A ring of 24 squares around 1/3 of a flux quantum

· · A · · · ·
B C D E F G ·
H I ○ J K L M
N O P Q R S T
· · U V W X ·

A flux f = 1/3 threads the hole ○, and the lettered unit squares are field-free, with Neumann walls. Bound the lowest eigenvalue λ₁ of the continuum magnetic Laplacian.

Bounds, including those on the difference between two levels, are rounded outwards (lower ones down, upper ones up). Gaps and that difference come from the printed bounds.

For an upper bound, let ψ have constant modulus, and let its phase change only across the strips from the hole to the outside: AD, HI and PU of length 2; JKLM of length 4. They add like resistors, to Σ1/length = 7/4, so λ₁ ≤ (2π/3)²/(24×7/4) ≤ 0.105.

From below, split ψ into its means on the squares and a remainder, which costs at least π². That gives 1/λ₁ ≤ 1/a + 1/π², where a is the lowest level of the squares' graph Laplacian, with the phase 2π/3 on OP. Less 0.0264, that matrix has these Gaussian pivots:

square | neighbours | diagonal | pivot
A | D | 0.9736 | 0.974
B | C H | 1.9736 | 1.974
C | B D I | 2.9736 | 2.467
D | A C E | 2.9736 | 1.541
E | D F J | 2.9736 | 2.325
F | E G K | 2.9736 | 2.543
G | F L | 1.9736 | 1.580
H | B I N | 2.9736 | 2.326
I | C H O | 2.9736 | 1.724
J | E K Q | 2.9736 | 2.433
K | F J L R | 3.9736 | 2.868
L | G K M S | 3.9736 | 2.740
M | L T | 1.9736 | 1.609
N | H O | 1.9736 | 1.362
O | I N P | 2.9736 | 1.093
P | O Q U | 2.9736 | 2.058
Q | J P R V | 3.9736 | 2.988
R | K Q S W | 3.9736 | 3.018
S | L R T X | 3.9736 | 2.990
T | M S | 1.9736 | 0.790
U | P V | 1.9736 | 1.399
V | Q U W | 2.9736 | 1.533
W | R V X | 2.9736 | 1.462
X | S W | 1.9736 | 0.0017

All 24 are positive, so a > 0.0264 and λ₁ ≥ 0.0263. On Crouzeix–Raviart triangles of diameter h:

h | edges | Liu's bound | linear Ritz | gap/Ritz | time
1 | 158 | 0.0288 | 0.0380 | 24% | 20 ms
1/2 | 604 | 0.0313 | 0.0351 | 11% | 30 ms
1/4 | 2360 | 0.0324 | 0.0339 | 4.4% | 50 ms
1/8 | 9328 | 0.03284 | 0.03344 | 1.8% | 0.3 s

Given Liu's bound on a higher level, Lehmann–Goerisch with quartic elements encloses two.

f | graph bound | given | λ₁ | λ₂ | strips' bound
1/16 | 0.00102 | λ₃ ≥ 0.51 | 0.001308 to 0.001309 | 0.1977 to 0.1978 | π²/2688 ≤ 0.00368
1/8 | 0.00409 | λ₃ ≥ 0.513 | 0.005180 to 0.005182 | 0.1912 to 0.1913 | π²/672 ≤ 0.0147
1/4 | 0.0156 | λ₃ ≥ 0.521 | 0.01980 to 0.01981 | 0.1682 to 0.1683 | π²/168 ≤ 0.0588
1/3 | 0.0263 | λ₃ ≥ 0.527 | 0.03313 to 0.03314 | 0.1493 to 0.1494 | 2π²/189 ≤ 0.105
3/8 | 0.0318 | λ₃ ≥ 0.529 | 0.04000 to 0.04001 | 0.1402 to 0.1403 | 3π²/224 ≤ 0.133
7/16 | 0.0390 | λ₃ ≥ 0.531 | 0.04873 to 0.04874 | 0.1292 to 0.1293 | 7π²/384 ≤ 0.180
1/2 | 0.0420 | λ₃ ≥ 0.532 | 0.05240 to 0.05241 | 0.1247 to 0.1248 | π²/42 ≤ 0.235

At f = 1/2 they avoid crossing by 0.0722 to 0.0724, and the lower quartic state has these probabilities, in percent and uncertified:

   ·    ·  1.2    ·    ·    ·    ·
<0.1  0.1  1.1  3.5  5.6  6.8    ·
 0.2  0.3    ○  4.6  6.0  7.3  8.0
 0.6  1.1  3.1  5.0  6.4  7.5  8.1
   ·    ·  4.1  5.3  6.6  7.5    ·